Bounds on ground-state correlations in the Hubbard model with exchange on a chain with four-rings and four sites per cell at n = 1

Spin-½ electrons move on an infinite one-dimensional lattice with sites A, B, C and D in each cell. Each cell's bonds, with the far end's cell offset in brackets, are of three types:
  α: A–B, A–D, B–C, C–D
  β: B–B(1), D–D(1)
  γ: B–D(1)
Coordination numbers are 2 for A and C, and 5 for B and D.

  H = Σ_bonds [−t T_ij + J S_i·S_j] + Σ_sites (U/2) q_i²,

with T_ij = Σ_σ (c†_iσ c_jσ + h.c.), q_i = n_i − 1 and S_i the spin at i. Here t = 1, J = 1 and U = 5. There is n = 1 electron per site, and e is the ground-state energy per site. What can be proved about ⟨q(B0)²⟩ and ⟨S(A0)·S(B0)⟩ and about other local means, in any ground state averaged over the translations and point symmetries of H? Sites are named by position, so B1 is site B of cell 1.

Bounds and proved ranges are rounded outwards (lower ends down, upper ends up). Percentages and ratios come from the printed numbers.

Averaging also over spin rotations and the particle–hole symmetry changes none of the means bounded here. The state's expectation values (moments) have the given density, and obey four more kinds of constraint. Minimizing and maximizing a mean over all symmetric moments that do so is a semidefinite program, whose dual certifies the range.

Positivity: ⟨O†O⟩ ≥ 0 for every O on one bond, and for all linear combinations of the following. Operators are taken from windows: those of radius 0 to 3, counted in bonds, around the site B0 hold 1, 6, 14 and 22 sites. The largest supplies c_i; b_i. That of radius 1 supplies S_i; {n_i, n_i²}; c_i c_i; c†_i c_j; c_i c_j; q_i c_j; S_i c_j; c†_i c_j c_j; S_i S_j; S_i c_l; S_i b_j. Here a pair i, j is a bond; l is two bonds from i; b_iσ = (2n_i,−σ − 1)c_iσ. Adjoints and all spin components are included. Positivity is also imposed for all O on the sites A0 B0 D1 and B0 D0 D1. These involve 822 moments and give e ≥ −1.1527.

Energy: a ground state lies below every trial state. Uncorrelated sites, filled at random so as to minimize just the on-site terms, have energy 0. A Hartree–Fock state in a doubled cell (local spins up to 0.46, hardly any net spin) gives e ≤ −0.9183. Matrix-product states of bond dimension 16, 40 and 100 give e ≤ −1.0693, −1.0910 and −1.0961. So the moments' energy is held below −1.0961.

Stationarity: ⟨[H, O]⟩ = 0 for every number-conserving O. A search among O of low degree gave 19 independent equations with no new moments, raising the bound to −1.1518.

Stability: the state is a ground state of H − μN for some chemical potential μ, so ⟨O†[H − μN, O]⟩ ≥ 0. This is imposed for linear combinations of one-site operators from the window of radius 1. Particle–hole symmetry allows μ = 0, so they may add or remove particles. For Hermitian O it is the sum rule ⟨[O, [H, O]]⟩ ≥ 0:
  O = q(B0) gives 2⟨T(A0,B0)⟩ + 2⟨T(B0,B1)⟩ + ⟨T(B0,D1)⟩ ≥ 0;
  O = Sᶻ(B0) gives 0.5⟨T(A0,B0)⟩ − (4/3)⟨S(A0)·S(B0)⟩ + 0.5⟨T(B0,B1)⟩ − (4/3)⟨S(B0)·S(B1)⟩ + 0.25⟨T(B0,D1)⟩ − (2/3)⟨S(B0)·S(D1)⟩ ≥ 0.

The table has the proved ranges as constraints are added, and then as some are weakened again.
constraints | ⟨q(B0)²⟩ | ⟨S(A0)·S(B0)⟩ | seconds
single bonds and energy | 0.000 to 0.812 | −0.750 to 0.224 | 0.1
positivity and energy | 0.060 to 0.225 | −0.442 to −0.240 | 4
+ stationarity | 0.099 to 0.188 | −0.426 to −0.250 | 4
+ stability | 0.099 to 0.188 | −0.426 to −0.250 | 4
all four, with the mean-field ceiling −0.9183 | 0.070 to 0.306 | −0.440 to −0.081 | 4
no energy ceiling | 0.019 to 0.442 | −0.440 to 0.146 | 4
no energy ceiling and no stability | 0.000 to 1.000 | −0.440 to 0.250 | 3
For ⟨q(B0)²⟩, stationarity narrows the range by 46%. With no ceiling it is 4.8 times as wide, and there stability cuts 58% of the range. For ⟨S(A0)·S(B0)⟩, stationarity narrows the range by 13%. With no ceiling it is 3.3 times as wide, and there stability cuts 15% of the range.

With all constraints, and P_ij = c†_i↑ c†_i↓ c_j↓ c_j↑ + h.c., the proved ranges are these, beside uncertified values.
mean | bonds apart | proved range | best trial state | mean field
⟨q(B0)²⟩ | 0 | 0.099 to 0.188 | 0.127 | 0.153
⟨q(A0)²⟩ | 0 | 0.045 to 0.135 | 0.077 | 0.079
⟨T(A0,B0)⟩ | 1 | 0.438 to 0.695 | 0.581 | 0.529
⟨T(B0,D1)⟩ | 1 | 0.030 to 0.617 | 0.323 | 0.374
⟨T(B0,B1)⟩ | 1 | 0.176 to 0.670 | 0.380 | 0.452
⟨S(A0)·S(B0)⟩ | 1 | −0.426 to −0.250 | −0.363 | −0.217
⟨S(B0)·S(B1)⟩ | 1 | −0.330 to −0.063 | −0.178 | −0.193
⟨S(B0)·S(D1)⟩ | 1 | −0.388 to −0.001 | −0.188 | −0.187
⟨q(A0) q(B0)⟩ | 1 | −0.076 to 0.002 | −0.033 | −0.035
⟨q(B0) q(D1)⟩ | 1 | −0.087 to 0.062 | −0.013 | −0.017
⟨q(B0) q(B1)⟩ | 1 | −0.091 to 0.047 | −0.017 | −0.026
⟨q(A0) q(B1)⟩ | 2 | −0.104 to 0.098 | −0.0005 | −0.0002
⟨q(B0) q(D2)⟩ | 2 | −0.157 to 0.155 | −0.001 | −0.001
⟨q(A0) q(C0)⟩ | 2 | −0.087 to 0.092 | −0.003 | −0.003
⟨q(B0) q(D0)⟩ | 2 | −0.145 to 0.146 | −0.005 | −0.008
⟨P(B0,D1)⟩ | 1 | −0.049 to 0.074 | 0.013 | 0.017

The sign of the spin correlation is antiferromagnetic for ⟨S(A0)·S(B0)⟩, ⟨S(B0)·S(B1)⟩ and ⟨S(B0)·S(D1)⟩. The ranges exclude the mean-field value of ⟨S(A0)·S(B0)⟩. The energy itself is known to 5.1% of the 1.0961 gained over the uncorrelated sites: −1.1518 ≤ e ≤ −1.0961.